# Onsager's bound, improved by the squares of the random-phase approximation: one N–O π bond and three lone pairs of nitrosyl fluoride with its O–N–F angle at 100°

Nitrosyl fluoride (FNO, SMILES O=NF), with its O–N–F angle set to 100°. It lies in the xy plane. Bond lengths in Å: O–N 1.14. We keep 8 electrons in 5 localized RHF/6-31G orbitals, and freeze the other 16. Filled in the mean field: 1 = sp(N), 2 = πz(O–N), 3 = p(F), 4 = pz(F). Empty: 5 = πz*(O–N).

H = Σ h_pq E_pq + ½ Σ (pq|rs) (E_pq E_rs − δ_qr E_ps), where E_pq = a†_p↑ a_q↑ + a†_p↓ a_q↓. It is defined by these rounded integrals, in millihartree, with h_pq = h_qp and (pq|rs) = (qp|rs) = (rs|pq). Any others are zero.
h11 = −3785, h22 = −3339, h33 = −4303, h44 = −4283, h55 = −3181, h13 = −26, h24 = −75, h25 = 389, h45 = −135
(11|11) = 816, (11|22) = 471, (11|33) = 306, (11|44) = 309, (11|55) = 560, (22|22) = 591, (22|33) = 282, (22|44) = 285, (22|55) = 584, (33|33) = 906, (33|44) = 805, (33|55) = 308, (44|44) = 880, (44|55) = 313, (55|55) = 616
(12|12) = 40, (13|13) = 1, (14|14) = 1, (15|15) = 72, (24|24) = 4, (25|25) = 195, (34|34) = 44, (35|35) = 1, (45|45) = 19
(11|13) = −4, (11|24) = 20, (11|25) = −173, (11|45) = −30, (22|13) = −4, (22|24) = −7, (22|25) = 50, (22|45) = −38, (33|13) = 2, (33|24) = −3, (33|25) = −35, (33|45) = 78, (44|13) = 2, (44|24) = −4, (44|25) = −39, (44|45) = 88, (55|13) = −4, (55|24) = 1, (55|25) = −16, (55|45) = −37
(12|14) = 6, (12|15) = −53, (12|23) = −1, (12|35) = 1, (14|15) = −9, (15|23) = 1, (15|35) = −1, (23|34) = −1, (24|25) = −25, (24|45) = −1, (25|45) = −5, (34|35) = 7

Proved bounds are rounded outwards, the gaps between them come from the printed numbers, and a number after “at most” is rounded up. Means, estimates and other approximate numbers below are rounded one at a time, so a list of them can miss its exact total in the last digit, and one that shows as zero may just be small. The bounds and gains that are used to compare choices come from unrounded coefficients, so a proof with rounded ones can differ from them. Choices that are combined are tuned again together, so their gains do not simply add.

The aim is to bound the lowest energy E of 8 electrons from below, by writing H as nonnegative operators plus a one-electron operator. Write E12 for E_pq with p = 1 and q = 2, n1 = E11, T12 = E12 + E21 and |A|² = A†A.

## The repulsion as a sum of squares

Measure the densities from their mean-field values: δn1 = n1 − 2, δn2 = n2 − 2, δn3 = n3 − 2, δn4 = n4 − 2 and δn5 = n5. Let X_pq be δn_p for p = q and T_pq for p < q, and W = ½ Σ (pq|rs) X_pq X_rs, summed over p ≤ q and r ≤ s. Then H − W = Σ h_pq E_pq + J − S. Here J is the mean field's Hartree potential less its Hartree energy, and S = ½ Σ (pr|rq) E_pq is the self-interaction:
J = −16218 + 3804 n1 + 3258 n2 + 4598 n3 + 4558 n4 + 3530 n5 − 8 T13 + 12 T24 − 394 T25 + 196 T45
S = 465 n1 + 415 n2 + 476 n3 + 474 n4 + 451.5 n5 − 2 T13 − 5.5 T24 − 10 T25 + 12 T45

With exact Coulomb integrals W would be a sum of squares, but with these rounded ones, completing squares in the order δn1, δn2, δn3, δn4, δn5, T12, T13, T14, T15 gives the last of them the weight −4.6. A numerical search for a cheap repair leads us to add 0.5 T13² + 0.5 T14² + 0.5 T23² + 0.5 T35² to W, and take it off again with T13² ≤ 8 − 2 n1 − 2 n3, T14² ≤ 8 − 2 n1 − 2 n4, T23² ≤ 8 − 2 n2 − 2 n3 and T35² ≤ 4. These hold because T_pq² is at most 0, 1, 4, 1 and 0 when orbitals p and q hold 0, 1, 2, 3 and 4 electrons.

Completing the square in each X in turn (a Cholesky factorization) writes W as a sum of squares of Hermitian operators, whose weights are all positive: δn1 408, δn2 160, δn3 378, δn4 81, δn5 9.2, T12 20, T13 0.97, T14 0.55, T15 0.39, T23 0.46, T24 1.0, T25 11, T34 21, T35 0.36, T45 0.13. Dropping W, as Onsager did, leaves
H ≥ −16232 − 444 n1 − 495 n2 − 179 n3 − 198 n4 − 102.5 n5 − 32 T13 − 57.5 T24 + 5 T25 + 49 T45
A one-electron operator is least when the lowest eigenvectors of its matrix are filled with two electrons each. Its eigenvalues, rounded down, are −506.3, −447.9, −208.3, −175.2 and −81.1, so E ≥ −16232 − 2·506.3 − 2·447.9 − 2·208.3 − 2·175.2 = −18907.4. Here and below, weights and slacks are shown rounded, but the weights' signs and the bounds on the eigenvalues were checked in exact arithmetic.

## A trial state

H is small enough to diagonalize numerically, so we use the ground state and its energy to choose a short trial state, allowing up to seven configurations and 26 determinants in all. For an upper bound, mix these configurations, where |2↑2↓2⟩ means a†_1↑ a†_1↓ a†_2↑ a†_3↑ a†_3↓ a†_4↓ a†_5↑ a†_5↓ acting on the vacuum, and so on:
φ1 = |22220⟩
φ2 = |20222⟩
φ3 = |02222⟩
φ4 = |2↑2↓2⟩ − |2↓2↑2⟩
φ5 = |2↑22↓⟩ − |2↓22↑⟩
The determinant |22220⟩ has the energy −2·3785 − 2·3339 − 2·4303 − 2·4283 + 816 + 591 + 906 + 880 + 4·471 + 4·306 + 4·309 + 4·282 + 4·285 + 4·805 − 2·40 − 2·1 − 2·1 − 2·4 − 2·44 = −18575. By the Slater–Condon rules, the lower triangle of ⟨φi|H + 18575|φj⟩ is
φ1: 0
φ2: 195, 817
φ3: 72, 40, 1138
φ4: 10, −86, −12, 1638
φ5: −2, −134, 106, −52, 1168
Take ψ = 50 φ1 − 11 φ2 − 3 φ3 − φ4 − φ5. Then ⟨ψ|H + 18575|ψ⟩ = −126735 and ⟨ψ|ψ⟩ = 2634, so E ≤ −18575 − 126735/2634 ≤ −18623.1.

## Where the slack is

Dropping W treats every X as if it could stay at zero. But in |22220⟩ a transition density T_ia, from an orbital i to an emptier orbital a, has ⟨T_ia²⟩ = n_i − n_a, so the loss should be near ½ Σ (n_i − n_a)(ia|ia) = 72 + 195 + 1 + 19 = 287. The bounds are in fact about 284.3 apart, of which ⟨W⟩ in ψ is 202.0, and 81.1 is the one-electron operator's mean in ψ above its minimum. Making W positive costs 1.1. Rounding accounts for the remaining 0.1.

## Squares that nearly vanish on the ground state

The de-excitation E_ia gives zero on the mean-field state, so a square built around it wastes little. With a little T_ia added, w E_ia + c T_ia = (w + c) E_ia + c E_ai has the form of an annihilation operator of the random-phase approximation. For any C = Σ c_pq X_pq and w > 0,
|w E_ia + C|²/w = w E_ai E_ia + ½ (T_ia C + C T_ia) + C²/w + ½ [E_ai − E_ia, C].
The two middle terms come out of W. The commutator is a one-electron operator, by [E_pq, E_rs] = δ_qr E_ps − δ_ps E_rq. The first term has to be paid for by the gap between the two orbitals' levels, which are the coefficients of n_i and n_a in the bound on H above. The operator E_ai E_ia is at most 2, and vanishes if a is empty or i is full, so for any split w = u + v with u, v ≥ 0,
2u (2 − n_i) + 2v n_a − w E_ai E_ia ≥ 0.
Subtracting this from H raises level i by 2u and lowers level a by 2v. For an estimate take C = c T_ia alone. It uses up the term ½ K T_ia² of W, where K = (ia|ia), when c + c²/w = K/2, and its commutator c (n_a − n_i) then gains c for each electron that i has more than a. The levels meet when 2w + 2c reaches their gap Δ, which gives c = KΔ/(2K + 2Δ).

| excitation i → a | K | Δ | c | w | estimated gain |
| --- | --- | --- | --- | --- | --- |
| 1 → 5 | 72 | 341.5 | 29.7 | 141 | 59 |
| 2 → 5 | 195 | 392.5 | 65 | 131 | 130 |
| 3 → 5 | 1 | 76.5 | 0.5 | 38 | 1 |
| 4 → 5 | 19 | 95.5 | 8 | 40 | 16 |

Excitations that share an orbital have to share its distance from the Fermi level, so begin with the best set that share none, leaving out any that gains under a tenth as much as the largest. That is 2 → 5 alone, for an estimated gain of 130. Once T_ia² is used up, W can stay positive only if its other terms with T_ia go too. So each further X_pq enters C with about (ia|pq)/(1 + 2c/w), less whatever any other squares already take of that coupling. Since all the levels have to fit around one Fermi level, we take w and its split into u and v from a numerical optimization of every coefficient, and then tune them to suit this rule for C.

For 2 → 5 take u = 64 and v = 0:
256 − 128 n2 − 64 E52E25 ≥ 0
|64 E25 + C25|²/64 ≥ 0, with C25 = 53 T25 − 65 δn1 + 19 δn2 − 13 δn3 − 15 δn4 − 6 δn5 − 9 T24 − 2 T45
½ [E52 − E25, C25] = −53 n2 + 53 n5 + T24 + 12.5 T25 − 4.5 T45

Subtract all these nonnegative operators from H. An exact Cholesky factorization confirms that what remains of W is still a sum of squares. Its terms in the T_ia² are roughly
36 T15² + 0.61 T25² + 1.0 T35² + 9.4 T45²
Dropping it leaves
H ≥ −16488 − 444 n1 − 314 n2 − 179 n3 − 198 n4 − 155.5 n5 − 32 T13 − 58.5 T24 − 7.5 T25 + 53.5 T45
Its eigenvalues, rounded down, are −447.9, −339.5, −217, −175.2 and −111.1, so E ≥ −16488 − 2·447.9 − 2·339.5 − 2·217 − 2·175.2 = −18847.2.

The lower bound is at most 224.1 below the upper bound. Evaluating each nonnegative part in ψ shows where that slack lies.

| part | slack |
| --- | --- |
| the bound on E52E25 | 5.9 |
| the square for 2 → 5 | 25.3 |
| making W positive | 1.1 |
| what remains of W | 86.4 |
| the one-electron part | 105.4 |

## What to add next

- A square for another excitation takes its exchange integral out of W, but competes for the same gaps.
- The bound on E_ai E_ia is loose when both electrons have moved from i to a. Squares of pair operators can put that slack to use. A plain square leaves a loss of K − 2c = K²/(K + Δ), which is roughly twice the pair's true correlation energy, so they should win back about half of that.
- Any sum q of the δn is an integer, so q(q + 1) ≥ 0 and q(q − 1) ≥ 0. Subtracting a multiple of the first spends some of W to lower those orbitals' levels, and of the second to raise them, which can leave more room for u and v.
- A leftover term in T_ia lets the one-electron part mix i and a without paying any repulsion. Centring the squares on another density adds that density's potential, which can cancel the term.

With every coefficient optimized numerically, the inequalities used so far would give about −18846.1. The table has a selection of candidates. The last column is how much each candidate would add to that, optimized in the same way (computed, not proved).

| candidate | evidence | gain |
| --- | --- | --- |
| a square for 1 → 5 | what remains of W's T15² term is 60 in ψ, and level 5 is now 289 above level 1 | 35.7 |
| a square for 3 → 5 | what remains of W's T35² term is 2 in ψ, and level 5 is now 24 above level 3 | 16.2 |
| a square for 4 → 5 | what remains of W's T45² term is 18 in ψ, and level 5 is now 43 above level 4 | 52.9 |
| pair squares for 2 → 5 | ½ K²/(K + Δ) ≈ 32.4 | 7.2 |
| an upward shift of levels 2 and 5 | now at −314 and −156 | 6.3 |
| a downward shift of level 3 | now at −179 | 0.0 |
| new centres | T45 has the coefficient 54, and level 5 is now 43 above level 4 | 85.3 |

Go through the best candidates in order of gain, keeping each that still adds enough to those already kept, up to three now and two more in a second and last round. What counts as enough is set afresh in each round, from its best gain and the distance to the upper bound. Take new centres, a square for 4 → 5 and a square for 1 → 5, for a bound of about −18681.0.

After that the others would add: a square for 3 → 5, 1.7; pair squares for 2 → 5, 17.4; an upward shift of levels 2 and 5, 7.5; a downward shift of level 3, 0.3.

Take pair squares for 2 → 5 and an upward shift of levels 2 and 5 as well, for a bound of about −18655.9.

## The improved proof

Start again from Onsager's form of H, with new weights and with operators D in place of the C. The weights are found as before, and the D follow the same rule as the C. With that rule and the rounding, the proof can fall short of the optimized bound.

With the pair operator P_p = a_p↓ a_p↑, the bound on E_ai E_ia still holds after subtracting 2u |P_i†|² + 2v |P_a|². Put in their place 2u |P_i† + t P_a†|² + 2v |P_a + t P_i|², which nearly vanish if −t is near the amplitude for moving the pair from i to a. Since 2 (P_a†P_i + P_i†P_a) = T_ia² − 2 E_ai E_ia + n_a − n_i, 2|P_i|² ≤ n_i and 2|P_a†|² ≤ 2 − n_a, that gives
2u (2 − n_i) + 2v n_a + ½ s (T_ia² + n_a − n_i) + u t² (2 − n_a) + v t² n_i − w E_ai E_ia ≥ 0,
where s = 2 (u + v) t and w = u + v + s. We round u t² and v t² up.

For 2 → 5 take u = 82, v = 0 and s = 47, so that t ≈ 0.29:
341.6 − 187.5 n2 + 16.7 n5 + 23.5 T25² − 129 E52E25 ≥ 0
|129 E25 + D25|²/129 ≥ 0, with D25 = 52.4 T25 − 96 δn1 + 27 δn2 − 18 δn3 − 20 δn4 − 9 δn5 − 14 T24 − 2.3 T45
½ [E52 − E25, D25] = −52.4 n2 + 52.4 n5 + 1.15 T24 + 18 T25 − 7 T45

For 4 → 5 take u = 27 and v = 0:
108 − 54 n4 − 27 E54E45 ≥ 0
|27 E45 + D45|²/27 ≥ 0, with D45 = 7.3 T45 − 22 δn1 − 24 δn2 + 50 δn3 + 56 δn4 − 24 δn5 − T24 − 0.5 T25
½ [E54 − E45, D45] = −7.3 n4 + 7.3 n5 + 0.25 T24 − 0.5 T25 + 40 T45

For 1 → 5 take u = 127 and v = 0:
508 − 254 n1 − 127 E51E15 ≥ 0
|127 E15 + D15|²/127 ≥ 0, with D15 = 29 T15 − 36 T12 − 6 T14 + T23 − T35
½ [E51 − E15, D15] = −29 n1 + 29 n5 + 0.5 T13 − 18 T25 − 3 T45

To shift the levels take
65(δn2 + δn5)(δn2 + δn5 − 1) ≥ 0

To recentre, replace each X by X − x in the D and in what remains of W, and each E_ia in its square by E_ia − x_ia/2. These squares stay nonnegative, and the commutators don't change. The x are tuned numerically along with the weights, and x_ia tends to have the opposite sign to the leftover coefficient of T_ia:
−0.04 for δn1, −0.14 for δn2, −0.08 for δn4, 0.26 for δn5, 0.02 for T13, 0.22 for T24, 0.02 for T25, −0.12 for T45
The old squares minus the new ones is linear in the X, and joins the one-electron part. It is Σ (pq|rs) x_pq (X_rs − ½ x_rs) + ½ Σ (w − 2s) x_ia (T_ia − ½ x_ia), plus 2ε x_pq (T_pq − ½ x_pq) for each term ε T_pq² that was added to W, less 2λ q(x)(q − ½ q(x)) for each shift λ q(q ± 1), where q(x) is q at X = x. That comes to
111.2141 + 26.76 n1 + 15.8 n2 − 46.72 n3 − 53.46 n4 + 19.62 n5 − 0.44 T13 + 1.26 T24 − 1.77 T25 − 14.36 T45

Subtract all these nonnegative operators from H. An exact Cholesky factorization confirms that what remains of W is still a sum of squares. Its terms in the T_ia² are roughly
0.38 T15² + 0.31 T25² + 0.99 T35² + 0.19 T45²
Dropping it leaves
H ≥ −17208.3859 − 134.24 n1 − 174.3 n2 − 225.72 n3 − 190.16 n4 − 123.28 n5 − 32.94 T13 − 57.64 T24 + 3.73 T25 + 4.64 T45
Its eigenvalues, rounded down, are −240.8, −236.4, −124.1, −123.7 and −123, so E ≥ −17208.3859 − 2·240.8 − 2·236.4 − 2·124.1 − 2·123.7 = −18658.3859.

The lower bound is at most 35.3 below the upper bound. Evaluating each nonnegative part in ψ shows where that slack lies.

| part | slack |
| --- | --- |
| the bound on E52E25 | 0.9 |
| the square for 2 → 5 | 5.3 |
| the bound on E54E45 | 0.0 |
| the square for 4 → 5 | 7.1 |
| the bound on E51E15 | 0.9 |
| the square for 1 → 5 | 7.0 |
| 65(δn2 + δn5)(δn2 + δn5 − 1) | 0.4 |
| making W positive | 1.1 |
| what remains of W | 7.7 |
| the one-electron part | 4.9 |

## Result

So, rounding outwards, −18658.4 ≤ E ≤ −18623.1 is proved for this Hamiltonian. The window is 35.3 millihartree wide, against the 48.1 by which the upper bound lies below the mean-field determinant. Diagonalizing in floating point gives E ≈ −18623.6, which isn't part of the proof.

# The same method for one N–O π bond and three lone pairs of nitrosyl fluoride with its O–N–F angle at 140°

Nitrosyl fluoride (FNO, SMILES O=NF), with its O–N–F angle set to 140°. It lies in the xy plane. Bond lengths in Å: O–N 1.14. We keep 8 electrons in 5 localized RHF/6-31G orbitals, and freeze the other 16. Filled in the mean field: 1 = sp(N), 2 = πz(O–N), 3 = p(F), 4 = pz(F). Empty: 5 = πz*(O–N).

H = Σ h_pq E_pq + ½ Σ (pq|rs) (E_pq E_rs − δ_qr E_ps), where E_pq = a†_p↑ a_q↑ + a†_p↓ a_q↓. It is defined by these rounded integrals, in millihartree, with h_pq = h_qp and (pq|rs) = (qp|rs) = (rs|pq). Any others are zero.
h11 = −3864, h22 = −3217, h33 = −4290, h44 = −4260, h55 = −3180, h13 = −56, h24 = −81, h25 = 445, h45 = −157
(11|11) = 834, (11|22) = 464, (11|33) = 337, (11|44) = 337, (11|55) = 575, (22|22) = 600, (22|33) = 249, (22|44) = 255, (22|55) = 576, (33|33) = 905, (33|44) = 799, (33|55) = 304, (44|44) = 869, (44|55) = 313, (55|55) = 617
(12|12) = 36, (13|13) = 2, (14|14) = 3, (15|15) = 72, (24|24) = 4, (25|25) = 188, (34|34) = 44, (35|35) = 2, (45|45) = 28
(11|13) = 5, (11|24) = 25, (11|25) = −164, (11|45) = −37, (22|13) = −3, (22|24) = −8, (22|25) = 64, (22|45) = −47, (33|13) = −5, (33|25) = −58, (33|45) = 94, (44|13) = −4, (44|24) = −1, (44|25) = −59, (44|45) = 105, (55|13) = −1, (55|24) = 5, (55|25) = −29, (55|45) = −44
(12|14) = 8, (12|15) = −50, (12|23) = −1, (12|34) = 1, (12|35) = 1, (13|24) = 1, (13|25) = −3, (13|45) = −1, (14|15) = −12, (15|23) = 1, (15|34) = −2, (15|35) = −1, (23|34) = −1, (24|25) = −27, (24|45) = −2, (25|45) = −4, (34|35) = 8

The aim is to bound the lowest energy E of 8 electrons from below, by writing H as nonnegative operators plus a one-electron operator.

## The repulsion as a sum of squares

Measure the densities from their mean-field values: δn1 = n1 − 2, δn2 = n2 − 2, δn3 = n3 − 2, δn4 = n4 − 2 and δn5 = n5. Then H − W = Σ h_pq E_pq + J − S.
J = −16180 + 3944 n1 + 3136 n2 + 4580 n3 + 4520 n4 + 3536 n5 − 14 T13 + 32 T24 − 434 T25 + 230 T45
S = 473.5 n1 + 414 n2 + 476.5 n3 + 474 n4 + 453.5 n5 − T13 − 3 T24 − 8.5 T25 + 15 T45

With exact Coulomb integrals W would be a sum of squares, but with these rounded ones, completing squares in the order δn1, δn2, δn3, δn4, δn5, T12, T13, T14, T15, T23 gives the last of them the weight −0.048. A numerical search for a cheap repair leads us to add 0.5 T23² + 0.5 T24² to W, and take it off again with T23² ≤ 8 − 2 n2 − 2 n3 and T24² ≤ 8 − 2 n2 − 2 n4.

Completing the square in each X in turn (a Cholesky factorization) writes W as a sum of squares of Hermitian operators, whose weights are all positive: δn1 417, δn2 171, δn3 379, δn4 80, δn5 14, T12 18, T13 0.91, T14 0.61, T15 0.95, T23 0.45, T24 0.98, T25 10, T34 21, T35 0.17, T45 0.72. Dropping W, as Onsager did, leaves
H ≥ −16188 − 393.5 n1 − 493 n2 − 185.5 n3 − 213 n4 − 97.5 n5 − 69 T13 − 46 T24 + 19.5 T25 + 58 T45
Its eigenvalues, rounded down, are −502.5, −414.4, −227.7, −164.7 and −73.5, so E ≥ −16188 − 2·502.5 − 2·414.4 − 2·227.7 − 2·164.7 = −18806.6.

## A trial state

H is small enough to diagonalize numerically, so we use the ground state and its energy to choose a short trial state, allowing up to seven configurations and 26 determinants in all. For an upper bound, mix these configurations, where |2↑22↓⟩ means a†_1↑ a†_1↓ a†_2↑ a†_3↑ a†_3↓ a†_4↑ a†_4↓ a†_5↓ acting on the vacuum, and so on:
φ1 = |22220⟩
φ2 = |20222⟩
φ3 = |02222⟩
φ4 = |2↑22↓⟩ − |2↓22↑⟩
φ5 = |22202⟩
The determinant |22220⟩ has the energy −2·3864 − 2·3217 − 2·4290 − 2·4260 + 834 + 600 + 905 + 869 + 4·464 + 4·337 + 4·337 + 4·249 + 4·255 + 4·799 − 2·36 − 2·2 − 2·3 − 2·4 − 2·44 = −18468. By the Slater–Condon rules, the lower triangle of ⟨φi|H + 18468|φj⟩ is
φ1: 0
φ2: 188, 863
φ3: 72, 36, 1017
φ4: −2, −188, 100, 1174
φ5: 28, 4, 3, 4, 1742
Take ψ = 100 φ1 − 21 φ2 − 6 φ3 − 3 φ4 − 2 φ5. Then ⟨ψ|H + 18468|ψ⟩ = −461831 and ⟨ψ|ψ⟩ = 10499, so E ≤ −18468 − 461831/10499 ≤ −18511.9.

## Where the slack is

Dropping W treats every X as if it could stay at zero. But in |22220⟩ a transition density T_ia, from an orbital i to an emptier orbital a, has ⟨T_ia²⟩ = n_i − n_a, so the loss should be near ½ Σ (n_i − n_a)(ia|ia) = 72 + 188 + 2 + 28 = 290. The bounds are in fact about 294.7 apart, of which ⟨W⟩ in ψ is 211.7, and 82.9 is the one-electron operator's mean in ψ above its minimum. Making W positive costs 0.1.

## Squares that nearly vanish on the ground state

| excitation i → a | K | Δ | c | w | estimated gain |
| --- | --- | --- | --- | --- | --- |
| 1 → 5 | 72 | 296 | 29 | 119 | 58 |
| 2 → 5 | 188 | 395.5 | 63.7 | 134 | 127 |
| 3 → 5 | 2 | 88 | 1 | 43 | 2 |
| 4 → 5 | 28 | 115.5 | 11.3 | 46 | 23 |

Excitations that share an orbital have to share its distance from the Fermi level, so begin with the best set that share none, leaving out any that gains under a tenth as much as the largest. That is 2 → 5 alone, for an estimated gain of 127. Once T_ia² is used up, W can stay positive only if its other terms with T_ia go too. So each further X_pq enters C with about (ia|pq)/(1 + 2c/w), less whatever any other squares already take of that coupling.

For 2 → 5 take u = 89 and v = 0:
356 − 178 n2 − 89 E52E25 ≥ 0
|89 E25 + C25|²/89 ≥ 0, with C25 = 57 T25 − 72 δn1 + 28 δn2 − 25 δn3 − 26 δn4 − 13 δn5 − T13 − 12 T24 − 2 T45
½ [E52 − E25, C25] = −57 n2 + 57 n5 + T24 + 20.5 T25 − 6 T45

Subtract all these nonnegative operators from H. An exact Cholesky factorization confirms that what remains of W is still a sum of squares. Its terms in the T_ia² are roughly
36 T15² + 0.49 T25² + 1.0 T35² + 14 T45²
Dropping it leaves
H ≥ −16544 − 393.5 n1 − 258 n2 − 185.5 n3 − 213 n4 − 154.5 n5 − 69 T13 − 47 T24 − T25 + 64 T45
Its eigenvalues, rounded down, are −414.4, −297.2, −220, −164.7 and −108.5, so E ≥ −16544 − 2·414.4 − 2·297.2 − 2·220 − 2·164.7 = −18736.6.

The lower bound is at most 224.7 below the upper bound.

| part | slack |
| --- | --- |
| the bound on E52E25 | 7.5 |
| the square for 2 → 5 | 19.9 |
| making W positive | 0.1 |
| what remains of W | 93.9 |
| the one-electron part | 103.2 |
| rounding of the total and of the rows above | 0.1 |

## What to add next

With every coefficient optimized numerically, the inequalities used so far would give about −18734.4. The table has a selection of candidates. The last column is how much each candidate would add to that, optimized in the same way (computed, not proved).

| candidate | evidence | gain |
| --- | --- | --- |
| a square for 1 → 5 | what remains of W's T15² term is 61 in ψ, and level 5 is now 239 above level 1 | 33.4 |
| a square for 3 → 5 | what remains of W's T35² term is 2 in ψ, and level 5 is now 31 above level 3 | 15.6 |
| a square for 4 → 5 | what remains of W's T45² term is 26 in ψ, and level 5 is now 59 above level 4 | 60.4 |
| pair squares for 2 → 5 | ½ K²/(K + Δ) ≈ 30.3 | 7.3 |
| an upward shift of levels 2 and 5 | now at −258 and −155 | 14.2 |
| a downward shift of level 3 | now at −186 | 0.0 |
| new centres | T45 has the coefficient 64, and level 5 is now 59 above level 4 | 76.0 |

Take new centres, a square for 4 → 5 and a square for 1 → 5, for a bound of about −18573.3.

After that the others would add: a square for 3 → 5, 1.3; pair squares for 2 → 5, 16.7; an upward shift of levels 2 and 5, 9.0; a downward shift of level 3, 1.5.

Take pair squares for 2 → 5 and an upward shift of levels 2 and 5 as well, for a bound of about −18547.3.

## The improved proof

Start again from Onsager's form of H, with new weights and with operators D in place of the C.

For 2 → 5 take u = 92, v = 0 and s = 48, so that t ≈ 0.26:
380.6 − 208 n2 + 17.7 n5 + 24 T25² − 140 E52E25 ≥ 0
|140 E25 + D25|²/140 ≥ 0, with D25 = 51.2 T25 − 95.1 δn1 + 36.5 δn2 − 32.6 δn3 − 33 δn4 − 17.2 δn5 − 1.7 T13 − 15.6 T24 − 1.8 T45
½ [E52 − E25, D25] = −51.2 n2 + 51.2 n5 + 0.9 T24 + 26.85 T25 − 7.8 T45

For 4 → 5 take u = 43 and v = 0:
172 − 86 n4 − 43 E54E45 ≥ 0
|43 E45 + D45|²/43 ≥ 0, with D45 = 11.1 T45 − 26 δn1 − 30.4 δn2 + 61.4 δn3 + 68.7 δn4 − 29.3 δn5 − 0.7 T13 − 1.6 T24 − 0.6 T25
½ [E54 − E45, D45] = −11.1 n4 + 11.1 n5 + 0.3 T24 − 0.8 T25 + 49 T45

For 1 → 5 take u = 91 and v = 0:
364 − 182 n1 − 91 E51E15 ≥ 0
|91 E15 + D15|²/91 ≥ 0, with D15 = 27.6 T15 − 31.1 T12 − 7.5 T14 + 0.6 T23 − 1.2 T34 − 0.6 T35
½ [E51 − E15, D15] = −27.6 n1 + 27.6 n5 + 0.3 T13 − 15.55 T25 − 3.75 T45

To shift the levels take
71(δn2 + δn5)(δn2 + δn5 − 1) ≥ 0

To recentre, replace each X by X − x in the D and in what remains of W, and each E_ia in its square by E_ia − x_ia/2. The x are tuned numerically along with the weights, and x_ia tends to have the opposite sign to the leftover coefficient of T_ia:
−0.04 for δn1, −0.12 for δn2, −0.02 for δn3, −0.08 for δn4, 0.26 for δn5, 0.06 for T13, 0.18 for T24, −0.08 for T45
The old squares minus the new ones is linear in the X, and joins the one-electron part. It is Σ (pq|rs) x_pq (X_rs − ½ x_rs) + ½ Σ (w − 2s) x_ia (T_ia − ½ x_ia), plus 2ε x_pq (T_pq − ½ x_pq) for each term ε T_pq² that was added to W, less 2λ q(x)(q − ½ q(x)) for each shift λ q(q ± 1), where q(x) is q at X = x. That comes to
116.1754 + 34.52 n1 + 16.08 n2 − 54.16 n3 − 57.02 n4 + 21.66 n5 + 0.7 T13 + 2.46 T24 − 7.5 T25 − 18.98 T45

Subtract all these nonnegative operators from H. An exact Cholesky factorization confirms that what remains of W is still a sum of squares. Its terms in the T_ia² are roughly
0.029 T15² + 0.067 T25² + 1.0 T35² + 0.012 T45²
Dropping it leaves
H ≥ −17130.4246 − 149.38 n1 − 146.72 n2 − 239.66 n3 − 172.92 n4 − 112.44 n5 − 68.6 T13 − 44.74 T24 + 1.5 T25 + 1.57 T45
Its eigenvalues, rounded down, are −276.7, −206.5, −113.3, −112.5 and −112.4, so E ≥ −17130.4246 − 2·276.7 − 2·206.5 − 2·113.3 − 2·112.5 = −18548.4246.

The lower bound is at most 36.6 below the upper bound.

| part | slack |
| --- | --- |
| the bound on E52E25 | 0.5 |
| the square for 2 → 5 | 5.7 |
| the bound on E54E45 | 0.0 |
| the square for 4 → 5 | 8.5 |
| the bound on E51E15 | 0.6 |
| the square for 1 → 5 | 9.8 |
| 71(δn2 + δn5)(δn2 + δn5 − 1) | 0.5 |
| making W positive | 0.1 |
| what remains of W | 6.9 |
| the one-electron part | 3.7 |
| rounding of the total and of the rows above | 0.3 |

## Result

So, rounding outwards, −18548.5 ≤ E ≤ −18511.9 is proved for this Hamiltonian. The window is 36.6 millihartree wide, against the 43.9 by which the upper bound lies below the mean-field determinant. Diagonalizing in floating point gives E ≈ −18512.5, which isn't part of the proof.